Order of two Bloch levels at Γ in a tetragonal lattice with space group P4₂/mcm

A particle in the infinite continuum has H = −∇² + V, with

V = 0.2 C₁ − 0.4 C₂ + 0.2 C₃
C₁ = cos x + cos y
C₂ = sin x sin y cos z
C₃ = cos 2x + cos 2y

The coordinates are the phases bᵢ·r of the cell's reciprocal basis, so ∇² = ∂x² + ∂y² + 0.75∂z², with energies in units of ħ²b₁²/2m. Reciprocal vectors G = (h, j, l) have integer entries, and |G|² = h² + j² + 0.75l².

At Bloch vector k = (0, 0, 0), sector A is even under (x, y, z) → (−y, −x, z) and (x, y, −z), and odd under (−x, y, z + π). Sector B is even under (−y, −x, z), and odd under (−x, y, z + π) and (x, y, −z). Bound their lowest levels, E_A and E_B, and Δ = E_B − E_A.

Bounds are rounded outwards (lower ones down, upper ones up). Percentages and bounds on Δ come from the printed numbers.

Term by term V ≥ −(0.2×2 + 0.4×1 + 0.2×2) = −1.2, and subdividing the cell proves V ≥ v = −0.834.

Sector A has symmetrized waves of kinetic energy 0.75, 1.75, 2, …, of which ten are needed.

function | kinetic energy t | mean square
f₁ = cos z | 0.75 | 1/2
f₂ = cos x cos z + cos y cos z | 1.75 | 1/2
f₃ = sin x sin y | 2 | 1/4
f₄ = cos x cos y cos z | 2.75 | 1/8
f₅ = cos 2x cos z + cos 2y cos z | 4.75 | 1/2
f₆ = sin 2x sin y + sin x sin 2y | 5 | 1/2
f₇ = sin x sin y cos 2z | 5 | 1/8
f₈ = cos 2x cos y cos z + cos x cos 2y cos z | 5.75 | 1/4
f₉ = sin 2x sin y cos 2z + sin x sin 2y cos 2z | 8 | 1/4
f₁₀ = cos 3x cos z + cos 3y cos z | 9.75 | 1/2

C₁f₁ = f₂
C₂f₁ = (1/2) f₃ + (1/2) f₇
C₃f₁ = f₅
Vf₁ = 0.2 f₂ − 0.2 f₃ + 0.2 f₅ − 0.2 f₇
C₁f₂ = f₁ + 2 f₄ + (1/2) f₅
C₂f₂ = (1/4) f₆ + (1/4) f₉
C₃f₂ = (1/2) f₂ + f₈ + (1/2) f₁₀
Vf₂ = 0.2 f₁ + 0.1 f₂ + 0.4 f₄ + 0.1 f₅ − 0.1 f₆ + 0.2 f₈ − 0.1 f₉ + 0.1 f₁₀

So f₁ has energy θ = 0.75, and squared couplings (after normalization) w₂ = 0.2² = 0.04, w₃ = 0.2²/2 = 0.02, w₅ = 0.2² = 0.04 and w₇ = 0.2²/4 = 0.01. Orthogonal to f₁ and f₂, H ≥ t + v ≥ 2 − 0.834 = 1.166. So E = 0.662 is a lower bound if the Schur complement of H − E on f₁ and f₂ is nonnegative. Each other function lowers that by at most the product of its couplings over t + v − E, which leaves 1/2 × [[a, b], [b, c]], with
a = 0.088 − 0.02/0.504 − 0.04/3.254 − 0.01/3.504 ≥ 0.0331
c = 1.188 − 0.04/1.254 − 0.01/3.254 − 0.01/3.504 − 0.02/4.254 − 0.005/6.504 − 0.01/8.254 ≥ 1.1434
|b| = |0.2 − 0.02/3.254| ≤ 0.1939
As a > 0 and ac ≥ b², E_A ≥ 0.662. From above, f₁ + u f₂ has energy (0.75 + 0.4 u + 1.85 u²)/(1 + u²), and u = −0.18 gives E_A ≤ 0.715.

Sector B starts at t = 0.75, 1.75, 2.75, …, of which eight are needed.

function | t | mean square
g₁ = sin z | 0.75 | 1/2
g₂ = cos x sin z + cos y sin z | 1.75 | 1/2
g₃ = cos x cos y sin z | 2.75 | 1/8
g₄ = cos 2x sin z + cos 2y sin z | 4.75 | 1/2
g₅ = sin x sin y sin 2z | 5 | 1/8
g₆ = cos 2x cos y sin z + cos x cos 2y sin z | 5.75 | 1/4
g₇ = sin 2x sin y sin 2z + sin x sin 2y sin 2z | 8 | 1/4
g₈ = cos 3x sin z + cos 3y sin z | 9.75 | 1/2

C₁g₁ = g₂
C₂g₁ = (1/2) g₅
C₃g₁ = g₄
Vg₁ = 0.2 g₂ + 0.2 g₄ − 0.2 g₅
C₁g₂ = g₁ + 2 g₃ + (1/2) g₄
C₂g₂ = (1/4) g₇
C₃g₂ = (1/2) g₂ + g₆ + (1/2) g₈
Vg₂ = 0.2 g₁ + 0.1 g₂ + 0.4 g₃ + 0.1 g₄ + 0.2 g₆ − 0.1 g₇ + 0.1 g₈

Here θ = 0.75, and w₂ = 0.2² = 0.04, w₄ = 0.2² = 0.04 and w₅ = 0.2²/4 = 0.01. Keeping g₁ and g₂, with E = 0.7 below 2.75 − 0.834:
a = 0.05 − 0.04/3.216 − 0.01/3.466 ≥ 0.0346
c = 1.15 − 0.04/1.216 − 0.01/3.216 − 0.02/4.216 − 0.005/6.466 − 0.01/8.216 ≥ 1.1072
|b| = |0.2 − 0.02/3.216| ≤ 0.1938
As a > 0 and ac ≥ b², E_B ≥ 0.7. From above, g₁ + u g₂ has energy (0.75 + 0.4 u + 1.85 u²)/(1 + u²), and u = −0.18 gives E_B ≤ 0.715.

So far −0.015 ≤ Δ ≤ 0.053, which leaves the order open. Now let P project on a sector's n functions of least kinetic energy, listed above or not. Ritz's upper bound ignores the rest. Schur's lower bound keeps the couplings to them, but lowers V to −0.834 among them. Aronszajn's lowers W = V + 0.834 ≥ 0 to WP(PWP)⁻¹PW, and also bounds the second level, which Temple's inequality needs.

sector | n | Ritz (upper) | Schur | Aronszajn | Temple | (upper − best lower)/splitting | time
A | 1 | 0.75 | 0.58 | 0.60 | 0.35 | 770% | 3 ms
A | 3 | 0.698 | 0.680 | 0.681 | 0.645 | 87% | 3 ms
A | 7 | 0.68430 | 0.68386 | 0.68388 | 0.68194 | 2.2% | 3 ms
A | 16 | 0.6839344 | 0.6839258 | 0.6839259 | 0.6838430 | 0.044% | 3 ms
A | 37 | 0.68392633 | 0.68392628 | 0.68392628 | 0.68392561 | 0.00026% | 5 ms
B | 1 | 0.75 | 0.60 | 0.62 | 0.47 | 668% | 2 ms
B | 3 | 0.715 | 0.701 | 0.701 | 0.676 | 72% | 2 ms
B | 7 | 0.70351 | 0.70338 | 0.70338 | 0.70271 | 0.67% | 2 ms
B | 16 | 0.7034000 | 0.7033945 | 0.7033946 | 0.7033413 | 0.028% | 3 ms
B | 36 | 0.70339485 | 0.70339484 | 0.70339484 | 0.70339477 | 5.1×10⁻⁵% | 4 ms

Hence 0.01946851 ≤ Δ ≤ 0.01946857, and A is lower. Among all the levels at this k (uncertified), E_A is band 2 and E_B is band 3.

First-order perturbation theory gives Δ = 0, missing the splitting. Second order gives 0.75 − 0.04/1 − 0.02/1.25 − 0.04/4 − 0.01/4.25 ≈ 0.6816 for A, which is provably too low, by about 12% of |Δ|. For B it gives 0.75 − 0.04/1 − 0.04/4 − 0.01/4.25 ≈ 0.6976, which is provably too low, by about 30% of |Δ|.

Against E_B ≈ 0.7033948, at n = 7 the Ritz value, 0.7035008, is 0.0001060 too high and the Schur bound, 0.7033846, is 0.0000102 too low. The omitted part of the state has mean kinetic energy 9.1 and mean potential −0.12 (uncertified), where the bound assumes −0.834. Giving every omitted function the least of their kinetic energies, 7.75, makes the Schur bound 0.7033563, which multiplies its error by 3.8. Using the floor −1.2 instead makes the Schur bound 0.7033787, which multiplies its error by 1.6.